Free energy of the repulsive lattice gas on the hyperkagome lattice

The infinite hyperkagome lattice has sites A to F in each cell (x,y,z). The bonds are A–B(1,0,0), A–C, A–D, A–F(0,0,−1), B–C, B–E, B–F(−1,0,−1), C–D, C–E, D–E(0,−1,0), D–F, E–F(0,1,0) and their translates, where a bare letter means cell 0. Each site holds n = 0 or 1 particles. The Boltzmann weight has a factor (1/8)^(nᵢnⱼ) for each bond and (3/2)^nᵢ for each site. Z sums these weights on a box of N sites with free boundaries. Bound p = lim (ln Z)/N, which is −βf per site.

Bounds are rounded outwards (lower ones down, upper ones up). Gaps and percentages come from the printed numbers.

Give the states 0, 1 independent probabilities (15/19, 4/19) on every site. By Gibbs–Bogoliubov, p is at least any state's entropy plus its mean log weight, here 0.51465 + 0.08864 ln(1/8) + (4/19) ln(3/2), so p ≥ 0.4156.

Order the sites by z, then y, then x, then letter, and write the weight as a product of one factor W per site, which depends on that site and on a few earlier ones, its shield. Summing over the last site turns its W into a number R(shield), and so on backwards, so each site multiplies Z by between min R and max R. Moving a positive factor from some sites in one W to their translates in another leaves p unchanged, and can make R more even. Each site is numbered 0, and its shield 1, 2, … is the first k of its list, but always includes those before the semicolon, with which it interacts.
A: F(0,0,−1); E(0,−1,0), A(−1,0,0), F(−1,0,−1), E(1,−1,0), F(1,0,−1), F(0,1,−1), F(1,1,−1), F(−1,1,−1), F(−1,0,0)
B: A(−1,0,0), F(−1,0,−1); A, E(0,−1,0), F(0,1,−1), F(−1,1,−1), E(−1,0,0), F(−1,0,0), F(0,2,−1), F(1,1,−1)
C: B, A; E(0,−1,0), F(0,1,−1), F(−1,1,−1), F(−1,0,0), E(−1,0,0), F(0,2,−1), F(1,1,−1), E(1,−1,0)
D: C, A, E(0,−1,0); F(−1,0,0), F(−1,−1,0), E(1,−1,0), F(0,−1,0), F(1,−1,0), F(1,0,−1), F(−2,0,0)
E: C, B; F(0,1,−1), F(−1,1,−1), E(−1,0,0), F(0,2,−1), F(−1,0,0), F(1,1,−1), F(−1,2,−1), F(1,2,−1)
F: D, E(0,−1,0); F(−1,0,0), F(−1,−1,0), E(1,−1,0), F(0,−1,0), E, F(1,−1,0), F(1,0,−1), F(−2,0,0)

With nothing moved, only the sites that interact with site 0 matter.
A: W = (1/8)^(n₀n₁) · (3/2)^n₀, so R(0) = 1 + 3/2 = 5/2, R(1) = 1 + 3/16 = 19/16.
B: W = (1/8)^(n₀n₁ + n₀n₂) · (3/2)^n₀, so R(00) = 1 + 3/2 = 5/2, R(01) = R(10) = 1 + 3/16 = 19/16, R(11) = 1 + 3/128 = 131/128.
C: W = (1/8)^(n₀n₁ + n₀n₂) · (3/2)^n₀, so R(00) = 1 + 3/2 = 5/2, R(01) = R(10) = 1 + 3/16 = 19/16, R(11) = 1 + 3/128 = 131/128.
D: W = (1/8)^(n₀n₁ + n₀n₂ + n₀n₃) · (3/2)^n₀, so R(000) = 1 + 1.500 = 2.500, R(001) = R(010) = R(100) = 1 + 0.188 = 1.188, R(011) = R(101) = R(110) = 1 + 0.023 = 1.023, R(111) = 1 + 0.003 = 1.003.
E: W = (1/8)^(n₀n₁ + n₀n₂) · (3/2)^n₀, so R(00) = 1 + 3/2 = 5/2, R(01) = R(10) = 1 + 3/16 = 19/16, R(11) = 1 + 3/128 = 131/128.
F: W = (1/8)^(n₀n₁ + n₀n₂) · (3/2)^n₀, so R(00) = 1 + 3/2 = 5/2, R(01) = R(10) = 1 + 3/16 = 19/16, R(11) = 1 + 3/128 = 131/128.
Hence, rounding outwards, 19/16 × 131/128 × 131/128 × 1.002 × 131/128 × 131/128 ≤ e^(6p) ≤ 5/2 × 5/2 × 5/2 × 2.500 × 5/2 × 5/2, and 0.044 ≤ p ≤ 0.917.

At k = 1, move factors from 1 of A to 0 of F; 1 of B to 0 of A; 2 of B to 0 of F; 1 of D to 0 of C; 2 of E to 0 of B; 1 of E to 0 of C; 1 of F to 0 of D; 2 of F to 0 of E; 1,2 of E to 0,1 of C and 1,2 of F to 0,3 of D.
A: W = (1/8)^(n₀n₁) · (3/2)^n₀ · (9/5)^n₁ · (3/4)^n₀, so R(0) = 1 + 9/8 = 17/8, R(1) = 9/5 + 81/320 = 657/320.
B: W = (1/8)^(n₀n₁ + n₀n₂) · (3/2)^n₀ · (4/3)^(n₁ + n₂) · (4/7)^n₀, so R(00) = 1 + 6/7 = 13/7, R(01) = R(10) = 4/3 + 1/7 = 31/21, R(11) = 16/9 + 1/42 = 227/126.
C: W = (1/8)^(n₀n₁ + n₀n₂) · (3/2)^n₀ · (4/7)^(2n₀) · (8/5)^(n₀n₁), so R(00) = 1 + 24/49 = 73/49, R(01) = 1 + 3/49 = 52/49, R(10) = 1 + 24/245 = 269/245, R(11) = 1 + 3/245 = 248/245.
D: W = (1/8)^(n₀n₁ + n₀n₂ + n₀n₃) · (7/4)^n₁ · (7/5)^(n₀n₃), so R(000) = 2 = 2.000, R(001) = 1.175, R(010) = 1.125, R(011) = 1 + 0.022 = 1.022, R(100) = 1.969, R(101) = 1.788, R(110) = 1.777, R(111) = 1.755.
E: W = (1/8)^(n₀n₁ + n₀n₂) · (7/4)^(n₁ + n₂) · (5/8)^(n₁n₂), so R(00) = 2 = 2.000, R(01) = R(10) = 1.750 + 0.219 = 1.969, R(11) = 1.914 + 0.030 = 1.944.
F: W = (1/8)^(n₀n₁ + n₀n₂) · (3/2)^(n₀ + n₁ + n₂) · (5/9)^n₀ · (3/4)^n₀ · (5/7)^(n₁n₂), so R(00) = 1 + 0.625 = 1.625, R(01) = R(10) = 1.500 + 0.117 = 1.617, R(11) = 1.607 + 0.016 = 1.623.
Hence, rounding outwards, 657/320 × 31/21 × 248/245 × 1.021 × 1.943 × 1.617 ≤ e^(6p) ≤ 17/8 × 13/7 × 73/49 × 2.000 × 2.000 × 1.625, and 0.381 ≤ p ≤ 0.608.

Next, arbitrary moved factors are optimized for each side separately, the lower one by a local search. The upper bound is then the Markov entropy decomposition, which replaces the entropy per site by that of a site given its shield. Gaps are relative to Δ = p + 0.1438, the gain over uniformly random states, which is 0.654 at the midpoint of the best bounds.
k | shield states | p ≥ | p ≤ | gap/Δ | time
1 | 26 | 0.498 | 0.527 | 4.4% | 0.2 s
2 | 28 | 0.500 | 0.527 | 4.1% | 0.2 s
3 | 48 | 0.5047 | 0.5131 | 1.3% | 0.1 s
4 | 96 | 0.5091 | 0.5114 | 0.35% | 0.2 s
6 | 384 | 0.50992 | 0.51041 | 0.075% | 0.5 s
8 | 1,536 | 0.51010 | 0.51030 | 0.031% | 2 s
10 | 6,144 | 0.510149 | 0.510236 | 0.013% | 41 s

The Bethe approximation, 0.5247, lies 2.2% of Δ above the best upper bound. At k = 6, the upper bound is 0.917 with nothing moved, 0.6082 with one-site factors, 0.51165 with pairs, 0.51042 with triples and 0.51041 with four-site factors, as with all factors.

The local distribution that attains the k = 10 upper bound has, uncertified, ⟨nᵢnⱼ⟩ = 0.019 and ⟨nᵢ⟩ = 0.252, against 0.044 and 0.211 in the product state. With the weight (3/2)^(nᵢ) changed to w^(nᵢ), the bounds on p are these.
w | product state ≥ | k = 6 ≥ | k = 6 ≤
8/7 | 0.361 | 0.44395 | 0.44428
5/4 | 0.378 | 0.46513 | 0.46551
4/3 | 0.391 | 0.48073 | 0.48114
3/2 | 0.415 | 0.50992 | 0.51041
5/3 | 0.437 | 0.53683 | 0.53739
2 | 0.478 | 0.58515 | 0.58585
3 | 0.577 | 0.7004 | 0.7015